He in a trap, lowest ¹Pᵉ state: a lower bound from the local energy, built term by term

Electrons 1 and 2 move around a fixed nucleus of charge 2. Their distances from it are a and b, and from each other u, and ∇ acts on the coordinates of both. A harmonic trap of frequency 0.8 pulls both towards the nucleus. E is the lowest level with orbital angular momentum 1 and even parity whose spatial wave function is symmetric in 1 and 2. In atomic units
  H = −∇²/2 + V, with V = −2/a − 2/b + 1/u + 8a²/25 + 8b²/25.
A large variational calculation gives E ≈ 3.21039 (computed). The task is to prove a lower bound without a basis set.

Use Hylleraas's coordinates s = a + b, t = a − b and u. Let p = ab, and let c = (a² + b² − u²)/(2ab) be the cosine of the angle at the nucleus. So V = 1/u − 2s/p + 4s²/25 + 4t²/25, and the configurations are |t| ≤ u ≤ s. The Cartesian coordinates x₁, y₁, x₂, y₂ are measured from the nucleus. The lowest state with angular momentum 0 about the z axis is unique and has no nodes beyond those that its symmetry forces, so it is χ times a function of s, t and u that is even in t, where χ = (x₁y₂ − y₁x₂)st. As ∇²χ = 0, ∇²(χf) = χΔf, where Δf = ∇²f + 2∇χ·∇f/χ. Then
  |∇s|² = 2, |∇t|² = 2, |∇u|² = 2, ∇s·∇t = 0, ∇s·∇u = s(1 − c)/u, ∇t·∇u = t(1 + c)/u, Δs = 4/s + 4s/p, Δt = 4/t − 4t/p, Δu = 12/u.

The local energy of φ = χ exp(−S) is
  W = Hφ/φ = V + ΔS/2 − |∇S|²/2.
For any state ψ of this form, integration by parts gives ⟨ψ|H − W|ψ⟩ = ∫|∇ψ − ψ∇φ/φ|²/2 ≥ 0, so E ≥ inf W (Barta's inequality). Here S must be finite inside the region. It may have cusps, but no kink across a surface, which would add a delta function to W. W is concave in the coefficients of S, so optimizing them is a convex problem with one constraint for each configuration, and only a few constraints are active. Adding a multiple of f to S changes W at the rate Δf/2 − ∇S·∇f. It can raise the best bound by at most its coefficient times the sum of these rates, weighted by the active constraints' Lagrange multipliers. Limits are for ε → 0⁺. Where W diverges, the constraint is that its leading coefficient is not negative, and the rates are those of that coefficient. The rates use the printed coefficients. Multipliers and optimized values are only computed. The multipliers add up to 1, apart from those where W diverges, and negligible ones are left out. “Proved” means that W ≥ the bound, with its denominators cleared, was verified rigorously for all configurations by Bernstein subdivision. Proved bounds are rounded down, and the gaps and their percentages come from the bounds and E as printed.

Start with S = αs + βu + γ(a² + b²), for which
  W = 2α/s + (6β + 1)/u + 10γ − β² + 2γa/s + 2γa/t + 2γb/s − 2γb/t + 2(α − 1)s/p + 4s²/25 + 4t²/25 − (α + γa + γb)² − (γa − γb)² − βs(1 − c)(α + γa + γb)/u − βt(1 + c)(γa − γb)/u.
With γ = 0.26, β = −0.08 and α = 1, E ≥ 2.93 is proved, which leaves a gap of 0.28 to the computed E.
At the optimum, the active constraints are:
  (1) s = 3.69, t = 0, u = 2.46 (84° apart as seen from the nucleus): multiplier 1
  (2) s = 2 + ε, t = 2, u = 2 (electron 2 at the nucleus, in line on the same side of the nucleus): εW → 4α − 4, multiplier 0.27

Each new term comes from a scan of simple ones, with constants sized from the variational wave function. Every candidate in turn is added, with all the coefficients roughly optimized, and one is picked by how much of the gap it closes, with a penalty for a long Δf. The other candidates shown are sampled afterwards, favouring those that gain, but leaving out any that beat it or nearly tie. Pairs of the candidates shown are tried too, though some may be skipped. A pair is kept only if it looks clearly better than those tried that include the term picked and have no tiny coefficient. The search also tries dropping a term that it added earlier, or changing any constant in it. These tries are reported only when they are adopted.

Round 1. About 80 candidates are tried for a term δf, including these:
  f = u³/(10 + s)², Δf = 48u/(10 + s)² − 12su(1 − c)/(10 + s)³ − 8u³/(s(10 + s)³) − 8su³/(p(10 + s)³) + 12u³/(10 + s)⁴.
  f = u², Δf = 28.
  f = ln(2 + a) + ln(2 + b), Δf = 4/(a(2 + a)) + 2/(s(2 + a)) + 2/(t(2 + a)) − 1/(2 + a)² + 4/(b(2 + b)) + 2/(s(2 + b)) − 2/(t(2 + b)) − 1/(2 + b)².
  f = u³/(3 + s)², Δf = 48u/(3 + s)² − 12su(1 − c)/(3 + s)³ − 8u³/(s(3 + s)³) − 8su³/(p(3 + s)³) + 12u³/(3 + s)⁴.
With all the coefficients optimized again:
  f | rates at (1), (2) | weighted sum | best δ | bound
  u³/(10 + s)² | 0.074, −0.037 | 0.064 | no gain (meaning under about 1% of what is left to gain)
  u² | 1.9, 0 | 1.9 | 0.0076 | 2.950
  ln(2 + a) + ln(2 + b) | −0.42, 2 | 0.12 | 2.4 | 3.150
  u³/(3 + s)² | 0.32, −0.51 | 0.18 | no gain
Keep ln(2 + a) + ln(2 + b), so that S = αs + βu + γ(a² + b²) + δ(ln(2 + a) + ln(2 + b)).
With δ = 2.4, γ = 0.394, β = −0.064 and α = −0.14, E ≥ 3.149 is proved, which leaves a gap of 0.061.
At the optimum, the active constraints are:
  (1) s = 3.24, t = 0, u = 2.96 (132° apart as seen from the nucleus): multiplier 0.53
  (2) s = 3.57, t = 2.31, u = 2.31 (in line on the same side of the nucleus): multiplier 0.47

Round 2. About 70 candidates are tried for a term ηf, including these:
  f = t²/(s + u), Δf = 4(3s³u − 5s²t² − 9st²u + t⁴)/(su(s + u)(s² − t²)).
  f = su²/(5 + s² + t²).
  f = t⁴/s³, Δf = 40t²/s³ + 12t⁴/s⁵ − 28t⁴/(s³p).
One more from the sample is left out, because its weighted sum of rates is unreliable.
With all the coefficients optimized again:
  f | rates at (1), (2) | weighted sum | best η | bound
  t²/(s + u) | 0.97, −2.4 | −0.61 | −0.082 | 3.187
  su²/(5 + s² + t²) | −1.9, 1.4 | −0.35 | −0.016 | 3.154
  t⁴/s³ | 0, −1.4 | −0.66 | −0.016 | 3.157
Keep t²/(s + u), so that S = αs + βu + γ(a² + b²) + δ(ln(2 + a) + ln(2 + b)) + ηt²/(s + u).
With η = −0.08, δ = 1.83, γ = 0.4, β = −0.074 and α = −0.009, E ≥ 3.186 is proved, which leaves a gap of 0.024.
At the optimum, the active constraints are:
  (1) s = 3.46, t = 0.01, u = 2.39 (87° apart as seen from the nucleus): multiplier 0.82
  (2) s = 3.15, t = 2.44, u = 2.8 (87° apart as seen from the nucleus): multiplier 0.18
  (3) s = 1/ε, t = 0, u = 1/ε (both far away, in line on opposite sides of the nucleus): ε²W → 4/25 − γ², multiplier 1.3

Round 3. About 70 candidates are tried for a term ζf, including these:
  f = u³/(1 + s)², Δf = 48u/(1 + s)² − 12su(1 − c)/(1 + s)³ − 8u³/(s(1 + s)³) − 8su³/(p(1 + s)³) + 12u³/(1 + s)⁴.
  f = s², Δf = 12 + 8s²/p.
  f = su²/(50 + s² + t²).
  f = ln(3 + u), Δf = 12/(u(3 + u)) − 2/(3 + u)².
  f = u²/(10 + s)², Δf = 28/(10 + s)² − 8s(1 − c)/(10 + s)³ − 8u²/(s(10 + s)³) − 8su²/(p(10 + s)³) + 12u²/(10 + s)⁴.
With all the coefficients optimized again:
  f | rates at (1), (2), (3) | weighted sum | best ζ | bound
  u³/(1 + s)² | 0.69, −1.8, 0 | 0.24 | 0.0055 | 3.1883
  s² | −3.1, 23, −1.6 | −0.48 | no gain
  su²/(50 + s² + t²) | 0.10, 0.44, 0 | 0.16 | 0.054 | 3.1954
  ln(3 + u) | −0.019, −0.092, 0 | −0.032 | −0.49 | 3.2016
  u²/(10 + s)² | 0.012, −0.027, 0 | 0.0050 | 0.42 | 3.1890
Keep ln(3 + u), so that S = αs + βu + γ(a² + b²) + δ(ln(2 + a) + ln(2 + b)) + ηt²/(s + u) + ζ ln(3 + u).
With ζ = −0.49, η = −0.073, δ = 1.9, γ = 0.4, β = 0.0125 and α = −0.029, E ≥ 3.2011 is proved, which leaves a gap of 0.0093.
At the optimum, the active constraints are:
  (1) s = 3.3, t = 0.02, u = 2.02 (75° apart as seen from the nucleus): multiplier 0.656
  (2) s = 3.67, t = 2.59, u = 3.67 (in line on opposite sides of the nucleus): multiplier 0.3
  (3) s = 3.4, t = 2, u = 2 (in line on the same side of the nucleus): multiplier 0.04
  (4) s = 4, t = 0, u = 4 (in line on opposite sides of the nucleus): multiplier 0.004
  (5) s = 1/ε, t = 0, u = 1/ε (both far away, in line on opposite sides of the nucleus): ε²W → 4/25 − γ², multiplier 0.22

Round 4. About 60 candidates are tried for a term κf, including these:
  f = ln(2 + s + u), Δf = 4/(s(2 + s + u)) + 12/(u(2 + s + u)) + 4s/(p(2 + s + u)) − 4/(2 + s + u)² − 2s(1 − c)/(u(2 + s + u)²).
  f = st²/(5 + s² + t²), Δf = 12s/(5 + s² + t²) + 4t²/(s(5 + s² + t²)) − 4st²/(p(5 + s² + t²)) − 48st²/(5 + s² + t²)² − 8s³t²/(p(5 + s² + t²)²) + 8st⁴/(p(5 + s² + t²)²) + 16s³t²/(5 + s² + t²)³ + 16st⁴/(5 + s² + t²)³.
  f = t²u/(1 + s)², Δf = 4t²(4 + c)/(u(1 + s)²) + 12u/(1 + s)² − 8t²u/(p(1 + s)²) + 4st²(c − 1)/(u(1 + s)³) − 8t²u/(s(1 + s)³) − 8st²u/(p(1 + s)³) + 12t²u/(1 + s)⁴.
  f = ln(5 + s + u), Δf = 4/(s(5 + s + u)) + 12/(u(5 + s + u)) + 4s/(p(5 + s + u)) − 4/(5 + s + u)² − 2s(1 − c)/(u(5 + s + u)²).
  f = t²/s, Δf = 12/s − 12t²/(sp).
  f = t⁴/s², Δf = 40t²/s² + 4t⁴/s⁴ − 24t⁴/(s²p).
With all the coefficients optimized again:
  f | rates at (1), (2), (3), (4), (5) | weighted sum | best κ | bound
  ln(2 + s + u) | −0.00085, −0.18, 0.28, −0.44, 0 | −0.045 | −0.030 | 3.2028
  st²/(5 + s² + t²) | 1.25, −2.25, −1.15, 1.14, 0 | 0.10 | 0.0042 | 3.2018
  t²u/(1 + s)² | 0.66, −4.2, 0.19, 0.96, 0 | −0.82 | −0.0041 | 3.2035
  ln(5 + s + u) | 0.012, −0.13, 0.21, −0.33, 0 | −0.024 | −0.098 | 3.2034
  t²/s | 1.8, −5.2, −1.9, 1.5, 0 | −0.45 | −0.0079 | 3.2037
  t⁴/s² | 0.00073, −14, −1.4, 0, 0 | −4.3 | −0.0011 | 3.2041
Keep t⁴/s², so that S = αs + βu + γ(a² + b²) + δ(ln(2 + a) + ln(2 + b)) + ηt²/(s + u) + ζ ln(3 + u) + κt⁴/s².
With κ = −0.001, ζ = −0.46, η = −0.081, δ = 1.8, γ = 0.3995, β = 0.0062 and α = 0, E ≥ 3.2039 is proved, which leaves a gap of 0.0065.

So far, S = 0.0062u + 0.3995(a² + b²) + 1.8(ln(2 + a) + ln(2 + b)) − 0.081t²/(s + u) − 0.46 ln(3 + u) − 0.001t⁴/s²
gives E ≥ 3.2039. The gap is 2.3% of the first one. Optimized, all the terms give 3.2041, and leaving out one that was added earlier would give:
  without ln(2 + a) + ln(2 + b): 3.00
  without t²/(s + u): 3.160
  without ln(3 + u): 3.190

The search went further. Those steps are left out, as each gained little or was not proved, but they did lead to a better bound. The best one proved is E ≥ 3.2047, which leaves a gap of 0.0057, and comes from
  S = 0.0028s + 0.0338u + 0.3997(a² + b²) + 1.79(ln(2 + a) + ln(2 + b)) − 0.082t²/(s + u) − 0.57 ln(3 + u) − 0.0013t⁴/s² − 0.0016u².